Five neutrons in the 0h11/2 shell with an attraction in J = 6 pairs alone: bounds on the lowest I = 5/2 level

Five neutrons occupy one j = 11/2 orbit, a finite basis of 12 states. In MeV,
H = −n₆,
where n_J counts the pairs of angular momentum J = 0, 2, …, 10. The lowest level thus has as many J = 6 pairs as its quantum numbers permit. Bound E, the lowest of the three levels with total spin I = 5/2.

Bounds are rounded outwards (lower ones down, upper ones up), and the certificate's collected terms down. Gaps and percentages come from the printed numbers.

⟨H⟩ depends only on the mean n_J ≥ 0, so minimizing it under any conditions that every state obeys bounds E from below. There are 5·4/2 = 10 pairs, so E ≥ 10·(−1) = −10. Written as a sum over pairs, I² fixes X = 6 n₂ + 20 n₄ + 42 n₆ + 72 n₈ + 110 n₁₀ at I(I + 1) + 5·3·j(j + 1) = 35/4 + 2145/4 = 545. These sum rules give −8.17, at n₆ = 555/68 and n₁₀ = 125/68.

The square of the rank-k multipole operator (k = 2, …, 11) can't be negative. Recoupled into pairs, it is G_k = 5 + 2 Σ R_k(J) n_J ≥ 0, with R_k(J) = −12{11/2 11/2 J; 11/2 11/2 k} (a 6j symbol). With v particles unpaired (the seniority), the quasi-spin Casimir gives n₀ = (5 − v)(9 − v)/24. The levels divide into 1 with v = 3 and 2 with v = 5, so n₀ ≤ 1/2.

Of these 11 inequalities the minimum violates two. Each step imposes the violated one that raises the bound most. Bounds come from the unrounded minima.
1. G₉ = 5 − (646646 n₀ − 260338 n₂ + 35853 n₄ + 250705 n₆ + 53767 n₈ + 1859 n₁₀)/323323 is −1.34 there. Imposing G₉ ≥ 0 gives E ≥ −7.14, at n₂ ≈ 0.674, n₆ ≈ 7.13 and n₁₀ ≈ 2.19. In its place, G₅ (which was −1.8) would give −7.19.
2. G₅ = 5 − (14586 n₀ − 102 n₂ − 5695 n₄ + 4953 n₆ − 2445 n₈ + 4851 n₁₀)/7293 is −1.29 there. Imposing G₅ ≥ 0 gives E ≥ −6.64, at n₂ ≈ 0.482, n₆ ≈ 6.63, n₈ ≈ 1.42 and n₁₀ ≈ 1.47.
Now all 11 hold. For a certificate, subtract the conditions with rounded multipliers, collect terms, and give all 10 pairs the lowest coefficient:
H ≥ H − 0.6337 G₉ − 0.3848 G₅ − 0.007454 (X − 545)
≥ −1.0301 + 2.0370 n₀ − 0.5604 n₂ − 0.3793 n₄ − 0.5604 n₆ − 0.5604 n₈ − 0.5604 n₁₀
≥ −1.0301 − 10·0.5604 ≥ −6.64.
Leaving out one group at a time, the linear program falls to −8.17 without the odd-rank G_k, and can spare seniority or the even-rank G_k.

Trial states in this sector bound E from above. The one of seniority 3, with n_J ≈ 0.50, 0.79, 1.69, 1.72, 3.92, 1.38, gives E ≤ −1.72. One of greatest G₂, with n_J ≈ 0.06, 1.66, 2.34, 1.41, 1.85, 2.69, gives E ≤ −1.40. The best I = 5/2 vector in 46 determinants (20 ms), with n_J ≈ 0.0004, 0.87, 1.52, 3.78, 1.88, 1.96, gives E ≤ −3.77. The best vector's excess of 2.87 MeV over −6.64 comes from the certificate's terms (multiplier times value in the unrounded state), led by 0.6337·2.28 for G₉ (50%), 0.3848·2.96 for G₅ (40%) and 0.1811·1.52 for n₄ (10%).

For O of the form a†a†a† (T1) or a†a†a (T2), the three-body terms of O†O + OO† ≥ 0 cancel, which leaves 28 matrix conditions on the n_J, of size ≤ 6. Step 2 violates 17, above all T2 at rank 15/2. That one implies 190 n₀ + 24 n₂ + 184 n₄ − 47 n₆ − 16 n₈ + 34 n₁₀ ≥ 0, where step 2 has −273, and this cut alone gives −6.40. With all 28, a minimum (uncertified) has n_J ≈ 0, 0.54, 1.22, 4.90, 1.47, 1.87.
conditions | E ≥ | gap | time
sum rules | −8.17 | 244% | <1 ms
linear program | −6.64 | 159% | <1 ms
+ T1 | −5.63 | 103% | 10 ms
+ T2 | −4.91 | 63% | 30 ms
Gaps to the upper bound are shares of the 1.80 MeV of binding below −1.97, the mean energy of all states. So −4.91 ≤ E ≤ −3.77 MeV, with the lower bound from the T2 row, whose own certificate isn't printed.

Adding ⟨H⟩ ≤ −3.77 and extremizing each n_J encloses its mean in the true lowest state.
J | linear program | + T1, T2
0 | 0.00 to 0.50 | 0.00 to 0.50
2 | 0.00 to 2.84 | 0.02 to 1.89
4 | 0.00 to 3.00 | 0.46 to 2.30
6 | 3.77 to 6.64 | 3.77 to 4.91
8 | 0.00 to 4.81 | 0.49 to 3.52
10 | 0.34 to 3.37 | 1.00 to 2.91
An average state has n₆ = 65/33, so the lowest one has at least 1.9 times as many J = 6 pairs.